A particle in a floor plan of 14 rectangles

· A B · ·
· C D E ·
F G H I ·
J · · K L
M · · N ·

The columns are 2, 4, 1, 2 and 1 wide, and the rows, from the top, 4, 3, 2, 4 and 1 high. Bound the lowest eigenvalue λ of the continuum −∇² in the lettered region, with ψ = 0 on its walls. Then bound the probabilities of some well-occupied rectangles.

Bounds, including those on probabilities, are rounded outwards (lower ones down, upper ones up). Gaps and the probabilities' ranges come from the printed bounds.

Enlarging the region lowers λ, so the enclosing 10×14 box gives λ ≥ π²(1/100 + 1/196) ≥ 0.1490. Rounding it into a disc of the same area 83 also lowers it (Faber–Krahn), so λ ≥ 2.4048²π/83 ≥ 0.2188. Along a wall-to-wall chord of length ℓ, the kinetic energy is at least π²/ℓ² per unit probability. Summed over the axis-parallel chords through a point, 1/ℓ² is 1/100 + 1/81 = 181/8100 in I; 1/81 + 1/81 = 2/81 in G and H; 1/100 + 1/49 = 149/4900 in E; 1/81 + 1/49 = 130/3969 in C, D and F; 1/81 + 1/25 = 106/2025 in A and B; 1/100 + 1/9 = 109/900 in K; and no less in J, L, M and N. So λ ≥ 181π²/8100 ≥ 0.2205.

The inscribed 5×9 rectangle ABCDGH gives λ ≤ 106π²/2025 ≤ 0.5167. A better trial state mixes the normalized ground states of two rectangles, each extended by zero: u₁ on ABCDGH (5×9, level 0.5167) and u₂ on CDEGHI (7×5, level 0.5963). Where they overlap, (∫uᵢuⱼ, ∫∇uᵢ·∇uⱼ) is (0.580, 0.188) for u₁u₂. These are rounded to the safe side, and ψ = 5u₁ + 3u₂ has ∫ψ² ≥ 51.4 and ∫|∇ψ|² ≤ 23.9242, so λ ≤ 0.4655.

Hersch's method gives each shared edge its own number p, and adds p∫ψ² over that edge to the energy on one side and −p∫ψ² on the other, which changes nothing in total. Each rectangle then separates into intervals with these Robin coefficients at their ends (∞ at walls), and λ is at least the lowest rectangle's level. The table gives each interval's two coefficients and its ground state, with rounded constants and coordinates measured within the rectangle, and adds up the exact levels, each rounded down.

rectangle | x ends: ground state | y ends: ground state | level ≥
A | (∞, 0.71): sin(0.608x) | (−0.21, ∞): sin(0.170(4−y)) | 0.370 + 0.029 = 0.399
B | (−0.71, ∞): sin(0.906(1−x)) | (−0.65, ∞): sinh(0.642(4−y)) | 0.821 − 0.413 = 0.408
C | (∞, 0.23): sin(0.500x) | (0.3, 0.21): cos(0.386y − 0.66) | 0.250 + 0.149 = 0.399
D | (−0.23, 0.54): cos(0.410x + 0.51) | (0.29, 0.65): cos(0.488y − 0.54) | 0.168 + 0.237 = 0.405
E | (−0.54, ∞): sinh(0.247(2−x)) | (0.34, ∞): sin(0.678(3−y)) | −0.061 + 0.460 = 0.399
F | (∞, −1.07): sinh(1.04x) | (1.43, ∞): sin(1.22(2−y)) | −1.075 + 1.483 = 0.408
G | (1.07, 0.06): sin(0.355x + 0.32) | (∞, −0.3): sin(0.526y) | 0.125 + 0.277 = 0.402
H | (−0.06, 0.19): cos(0.337x + 0.18) | (∞, −0.29): sin(0.538y) | 0.113 + 0.289 = 0.402
I | (−0.19, ∞): sin(0.641(2−x)) | (0.97, −0.34): sinh(0.102y + 0.11) | 0.411 − 0.011 = 0.400
J | (∞, ∞): sin(πx/2) | (1.6, −1.43): sinh(1.43y + 1.4) | 2.467 − 2.045 = 0.422
K | (∞, 1.07): sin(1.16x) | (1.6, −0.97): sinh(0.970y + 0.70) | 1.341 − 0.941 = 0.400
L | (−1.07, ∞): sinh(0.461(1−x)) | (∞, ∞): sin(πy/4) | −0.213 + 0.616 = 0.403
M | (∞, ∞): sin(πx/2) | (∞, −1.6): sinh(1.43y) | 2.467 − 2.031 = 0.436
N | (∞, ∞): sin(πx/2) | (∞, −1.6): sinh(1.43y) | 2.467 − 2.031 = 0.436

Hence λ ≥ 0.399, set by A, C and E. Subdividing tightens this. Each row below uses the optimal p on its grid for the lower bound, and Rayleigh–Ritz with piecewise biquadratic functions for the upper one. Graded parts grow as 1:3:5:… from both ends.

parts per side | numbers p | functions | lower | upper | gap/upper | time
1 | 16 | 33 | 0.400 | 0.427 | 6.3% | 8 ms
2 equal | 88 | 177 | 0.409 | 0.422 | 3.1% | 20 ms
4 equal | 400 | 801 | 0.4146 | 0.4203 | 1.4% | 50 ms
8 equal | 1696 | 3393 | 0.4173 | 0.4199 | 0.62% | 0.2 s
8 graded | 1696 | 3393 | 0.4184 | 0.4197 | 0.31% | 0.2 s
16 graded | 6976 | 13953 | 0.41922 | 0.41957 | 0.083% | 0.8 s

The certificate's 0.399 closes 90% of the gap between the chords' 0.2205 and the upper bound 0.41957.

Add a potential ±v where the ground state has probability P. As a trial state it gives λ(±v) ≤ λ ± vP, so with λ ≤ 0.41957, Hersch's lower bounds on λ(+v) and λ(−v) confine P.

place | v | λ(+v) ≥ | λ(−v) ≥ | proved range of P | best trial state
C | 0.05 | 0.44331 | 0.39368 | 47.4% to 51.8% | 49.7%
A | 0.05 | 0.42815 | 0.40829 | 17.1% to 22.6% | 19.8%
D | 0.1 | 0.42969 | 0.40726 | 10.1% to 12.4% | 11.2%
G | 0.1 | 0.42740 | 0.40926 | 7.8% to 10.4% | 9.0%